Weighted clusters for the spin-1/2 Heisenberg model in a field on the triangular lattice, h = 3

Spins 1/2 sit on the infinite triangular lattice. Its 2D cell has one site (A), and A(1,0) is A shifted by (1,0) cells. Each cell's three bonds are equivalent, with J = 1: A–A(1,0), A–A(0,1), A–A(1,−1).
H = Σ J Sᵢ·Sⱼ − h Σ Sᶻᵢ counts each bond once, with h = 3 and ħ = 1. Bound the ground-state energy per site, e.

Bounds are rounded outwards (lower ones down, upper ones up), and a tiny safety margin can shift even round values. Unless stated otherwise, gaps and percentages come from the printed numbers.

Let c be the mean of ⟨S·S⟩ over the bonds and m that of ⟨Sᶻ⟩ over the sites. Then e = 3c − 3m. Let each bond take the field 0.5 |J| from each end. One bond splits by its total Sᶻ, with levels −0.75, 0.25, −0.25, 0.75. Term by term, e ≥ −3 × 0.75 = −2.2500.

Any state bounds e from above. These repeat a unit along the given cell vectors, perhaps with commuting or disjoint gates on top, so that interval arithmetic can evaluate them on the infinite lattice.
optimized unit | repeated by | e ≤
three unentangled spins | (1,1) (1,−2) | −0.875 + 10⁻⁶
three spins with 9 commuting gates exp(−iθSᶻSᶻ), one a bond, in local axes | (1,1) (1,−2) | −0.9340
one 15-site cluster | (3,−3) (1,4) | −0.9257
one 12-site cluster joined by three 4-site gates | (3,0) (2,−4) | −0.9452

For Anderson's cluster bound, spread one cell's total couplings, 3 for c and −3 for m, over the matching terms in a cluster, to make an operator W. Averaged over its symmetry copies, ⟨W⟩ = e in the ground state, so e ≥ λ for its lowest eigenvalue λ. The weights can be tuned, and other terms added with weights that cancel over equivalent places, since neither changes that average. These are six of 43 clusters tried with tuned weights, each the best trade-off of bound and simplicity in its size range, except V, picked as a weaker contrast:
I, a triangle with two of its nine neighbours: A, A(1,0), A(0,1), A(1,1), A(1,−1)
II, A with its six neighbours: A, A(1,0), A(−1,0), A(0,1), A(0,−1), A(1,−1), A(−1,1)
III, A with its six neighbours and two further sites: A, A(−1,0), A(0,−1), A(−1,1), A(1,0), A(0,1), A(1,−1), A(1,−2), A(−1,2)
IV, a triangle with its nine neighbours: A, A(1,0), A(0,1), A(1,1), A(1,−1), A(−1,1), A(−1,0), A(0,−1), A(2,0), A(0,2), A(2,−1), A(−1,2)
V, a triangle with three of its nine neighbours and six further sites: A, A(1,0), A(0,1), A(1,1), A(1,−1), A(−1,1), A(2,1), A(−2,1), A(1,2), A(1,−2), A(2,−2), A(−2,2)
VI, a bond with its eight neighbours and four further sites: A, A(1,0), A(0,1), A(1,−1), A(−1,0), A(2,0), A(0,−1), A(1,1), A(−1,1), A(2,−1), A(0,2), A(1,−2), A(−1,2), A(2,−2)

The table has certified lower bounds on e, with the number of free weights in brackets. The gap is from a row's best bound to the best trial state's energy, relative to that energy's magnitude, 0.9452.
cluster | sites | bonds | equal weights | tuned weights | added pair terms | added three-site terms | gap | seconds
I | 5 | 7 | −1.2215 | −1.0811 (5) | −1.0759 (11) | −1.0706 (21) | 13% | 0.2
II | 7 | 12 | −1.1965 | −1.0417 (2) | −1.0390 (4) | −1.0381 (8) | 9.8% | 0.9
III | 9 | 16 | −1.1160 | −1.0186 (7) | −1.0079 (23) | −0.9931 (79) | 5.1% | 3
IV | 12 | 24 | −1.0756 | −0.9942 (6) | −0.9852 (24) | −0.9784 (131) | 3.5% | 31
V | 12 | 18 | −1.2574 | −1.0457 (5) | −1.0272 (19) | −1.0108 (83) | 6.9% | 27
VI | 14 | 29 | −1.0763 | −0.9870 (12) | −0.9796 (56) | not run | 3.6% | 11
On IV, tuned weights close 62% of the gap from −1.0756, added pair terms 6.9% and added three-site terms 5.2%. The 9 sites of III beat the 12 of V by 0.0177.

Number the sites of VI from 1 to 14. Each row's terms share its weight evenly.
for | terms | equal weight | mean in a ground state of that W | tuned weight
c | 1–2 | 3/29 | −0.137 | 0.25
c | 1–3, 1–4, 2–3, 2–4 | 12/29 | −0.222 | 0.836
c | 1–5, 2–6 | 6/29 | 0.059 | 0.216
c | 1–7, 1–9, 2–8, 2–10 | 12/29 | −0.067 | 0.541
c | 3–8, 3–9, 4–7, 4–10 | 12/29 | −0.274 | 0.455
c | 3–11, 3–13, 4–12, 4–14 | 12/29 | −0.215 | 0.3
c | 5–7, 5–9, 6–8, 6–10 | 12/29 | 0.048 | 0.194
c | 7–12, 8–11, 9–13, 10–14 | 12/29 | 0.112 | 0.161
c | 11–13, 12–14 | 6/29 | 0.188 | 0.047
m | 1, 2 | −3/7 | 0.196 | −1.076
m | 3, 4 | −3/7 | −0.172 | −0.813
m | 5, 6 | −3/7 | 0.431 | −0.194
m | 7, 8, 9, 10 | −6/7 | 0.327 | −0.648
m | 11, 12, 13, 14 | −6/7 | 0.446 | −0.269
Equal weights let m be −0.172 on site 3 but 0.446 on the equivalent site 11. Tuning gives these two terms the weights −0.41 and −0.067, and both means become 0.257 in a mixture of the tuned W's lowest states. For total Sᶻ = 2, 3, 4, 5, 6, W's lowest levels are −0.9679, −0.9870, −0.9870, −0.9768, −0.9233, and no other sector goes below the least of them. With these rounded weights, interval Cholesky factorization proves W ≥ −0.9871, so e ≥ −0.9871. The table's −0.9870 comes from a separate certificate, with the weights tuned to seven decimals.

That optimum still tells apart operators that the lattice makes equivalent. Added terms equalize the sets (a), (b) and (c) in turn, each the best of up to four tried, using 13 of the 44 further free weights.
set | added terms | mean just before its turn | weight
(a) | SˣSˣ + SʸSʸ on 1–8, 1–10, 2–7, 2–9 | 0.093 | −0.088
(a) | SˣSˣ + SʸSʸ on 1–12, 1–13, 2–11, 2–14 | 0.095 | −0.127
(a) | SˣSˣ + SʸSʸ on 3–4 | 0.084 | −0.005
(a) | SˣSˣ + SʸSʸ on 3–5, 3–6, 4–5, 4–6 | 0.102 | 0.015
(a) | SˣSˣ + SʸSʸ on 7–9, 8–10 | 0.115 | 0.092
(a) | SˣSˣ + SʸSʸ on 7–14, 8–13, 9–11, 10–12 | 0.122 | 0.113
(b) | Sᶻ₁Sᶻ₆, Sᶻ₂Sᶻ₅ | 0.054 | 0.072
(b) | Sᶻ₁Sᶻ₁₁, Sᶻ₁Sᶻ₁₄, Sᶻ₂Sᶻ₁₂, Sᶻ₂Sᶻ₁₃ | 0.057 | 0.068
(b) | Sᶻ₃Sᶻ₁₀, Sᶻ₄Sᶻ₈, Sᶻ₃Sᶻ₇, Sᶻ₄Sᶻ₉ | 0.044 | −0.014
(b) | Sᶻ₅Sᶻ₁₂, Sᶻ₅Sᶻ₁₃, Sᶻ₆Sᶻ₁₁, Sᶻ₆Sᶻ₁₄ | 0.023 | −0.083
(b) | Sᶻ₇Sᶻ₁₀, Sᶻ₈Sᶻ₉ | 0.045 | −0.043
(c) | SˣSˣ + SʸSʸ on 1–6, 2–5 | −0.018 | 0.001
(c) | SˣSˣ + SʸSʸ on 1–11, 1–14, 2–12, 2–13 | −0.023 | −0.026
(c) | SˣSˣ + SʸSʸ on 3–7, 3–10, 4–8, 4–9 | −0.018 | 0.059
(c) | SˣSˣ + SʸSʸ on 5–12, 5–13, 6–11, 6–14 | −0.047 | −0.054
(c) | SˣSˣ + SʸSʸ on 7–10, 8–9 | −0.016 | 0.02
The 14 earlier weights are now 0.266, 0.851, 0.244, 0.563, 0.431, 0.259, 0.208, 0.113, 0.065, −1.175, −0.773, −0.212, −0.597, −0.243. With this rounding, W ≥ −0.9822, so e ≥ −0.9822, a gain of 0.0049. With unrounded weights, the three steps bring 46%, 36% and 18% of the gain. The table's −0.9796 comes from a separate certificate, with all 56 free weights tuned to seven decimals.

The best lower bound is the table's entry for IV with added three-site terms, whose certificate isn't printed. So −0.9784 ≤ e ≤ −0.9452, which is 0.0702 to 0.1034 below the unentangled state's −0.875. Diagonalizing 16 sites with periods (4,−4) (2,2) gives an uncertified −0.9494.
uncertified mean | optimum of cluster IV | best trial state | difference × coefficient in e
c | −0.0521 | −0.0458 | 0.0189
m | 0.2740 | 0.2693 | 0.0141
The last column adds up to 0.0330, which differs from cluster IV's gap of 0.0332 owing to rounding.

Retuning cluster IV, without added terms, at other values of h gives these bounds, beside its uncertified means:
h | e ≥ | c | m
1 | −0.6507 | −0.19 | 0.08
2 | −0.7853 | −0.15 | 0.17
4 | −1.3032 | 0.02 | 0.34
5 | −1.7501 | 0.25 | 0.50
7 | −2.7501 | 0.25 | 0.50
Used as a trial state at another h, the original ground state has energy e + (−m)(h − 3), which can't be below that row's bound. Since e ≤ −0.9452, h = 4 gives m ≤ (−1.3032 + 0.9452)/(−1) ≤ 0.358 and h = 2 gives m ≥ (−0.7853 + 0.9452)/1 ≥ 0.159.